Bound states of a network with four attractive vertices and one lead

The wires are AB, BE of length 1; AC, CI, EF, FI of length 2; BG, CD, DG, EH, GH of length 3. A half-infinite lead starts at B. A continuous ψ has the energy ∫ψ′² + Σαψ(vertex)², with α = −1 at A, H and I; α = −1/2 at C; α = 0 at B, E and G; α = 1 at F; α = 2 at D. Count the levels λ = −κ² below the continuum, and bound them.

Bounds on λ and κ are rounded outwards (lower ones down, upper ones up), and for the supersolution κ coth κℓ is rounded down and κ/sinh κℓ up. Percentages and factors come from the printed bounds, and are rounded up.

For given vertex values, named after the vertices, the least energy is approached with ψ linear on the wires and nearly constant on the leads:

A²/2 + 7B²/3 + 5C²/6 + 8D²/3 + 11E²/6 + 2F² + G² − H²/3 − 2AB − AC − 2BE − 2BG/3 − 2CD/3 − CI − 2DG/3 − EF − 2EH/3 − FI − 2GH/3
= (1/2)(A − 2B − C)² + (8/3)(D − C/8 − G/8)² + 2(F − E/4 − I/4)² − (1/3)(H + E + G)² − (1/8)(I + 4C + E)² + (1/3)(B − 3C − 3E − G)² − (17/24)(C + 60E/17 + 25G/17)² + (815/102)(E + 307G/815)² + (2211/1630)G².

With three negative squares, there are exactly three negative levels.

Cutting every wire at its midpoint lowers all levels, and forcing ψ = 0 at a vertex's neighbours raises the lowest. Either way, each attractive vertex is left at the centre of a star, whose κ solves one equation.

vertex | cut star | pinned star
A | κ[tanh(κ/2) + tanh(κ)] = 1, κ ≤ 0.888 | unbound: Σ1/ℓ = 3/2 ≥ 1
C | κ[2 tanh(κ) + tanh(3κ/2)] = 1/2, κ ≤ 0.393 | unbound: Σ1/ℓ = 4/3 ≥ 1/2
H | κ[2 tanh(3κ/2)] = 1, κ ≤ 0.661 | κ[2 coth(3κ)] = 1, κ ≥ 0.429
I | κ[2 tanh(κ)] = 1, κ ≤ 0.772 | unbound: Σ1/ℓ = 1 ≥ 1

So −0.789 ≤ λ₁ ≤ −0.184.

For given vertex values, the least energy plus κ²∫ψ² is a quadratic form. Its matrix Q has the diagonal α + κ×(leads) + Σκ coth κℓ and the off-diagonals −κ/sinh κℓ. At κ = 0.51, (κ coth κℓ, κ/sinh κℓ) is (1.085, 0.958) for ℓ = 1; (0.662, 0.423) for ℓ = 2; (0.560, 0.232) for ℓ = 3. Rounded down and applied to (33, 14, 26, 3, 12, 12, 8, 39, 50), Q gives

A: 0.747×33 − 0.958×14 − 0.423×26 = 0.241
B: 3.240×14 − 0.958×(33 + 12) − 0.232×8 = 0.394
C: 1.384×26 − 0.423×(33 + 50) − 0.232×3 = 0.179
D: 3.120×3 − 0.232×(26 + 8) = 1.472
E: 2.307×12 − 0.958×14 − 0.423×12 − 0.232×39 = 0.148
F: 2.324×12 − 0.423×(12 + 50) = 1.662
G: 1.680×8 − 0.232×(14 + 3 + 39) = 0.448
H: 0.120×39 − 0.232×(12 + 8) = 0.04
I: 0.324×50 − 0.423×(26 + 12) = 0.126

Such a positive vector with no negative row (a supersolution) makes Q positive semidefinite, so λ₁ ≥ −0.2601. In general Q has one negative pivot for each level below −κ². Take the pivots from A to I.

At κ = 0.505 they are 0.743, 1.99, 0.983, 3.06, 1.77, 2.22, 1.61, 0.041, 0.0017, and at 0.504 the negative one is I's −0.0031, so −0.2551 ≤ λ₁ ≤ −0.2540.
At κ = 0.467 they are 0.709, 1.83, 0.846, 2.98, 1.61, 2.16, 1.50, −0.034, 0.0060, and at 0.466 the negative ones are H's −0.036 and I's −5.7×10⁻⁵, so −0.21809 ≤ λ₂ ≤ −0.21715.
At κ = 0.149 they are 0.522, 0.618, −1.01, 2.81, 2.46, 1.93, 1.10, −0.410, 0.0013, and at 0.148 the negative ones are C's −1.0, H's −0.41 and I's −0.00025, so −0.02221 ≤ λ₃ ≤ −0.02190.

Against those upper bounds, κ² of the deepest cut stars overstates the binding energies by at most a factor of 3.2, a factor of 2.8 and a factor of 20, and the supersolution, with κ set just above the numerical ground state's, overstates the first by at most 2.5%.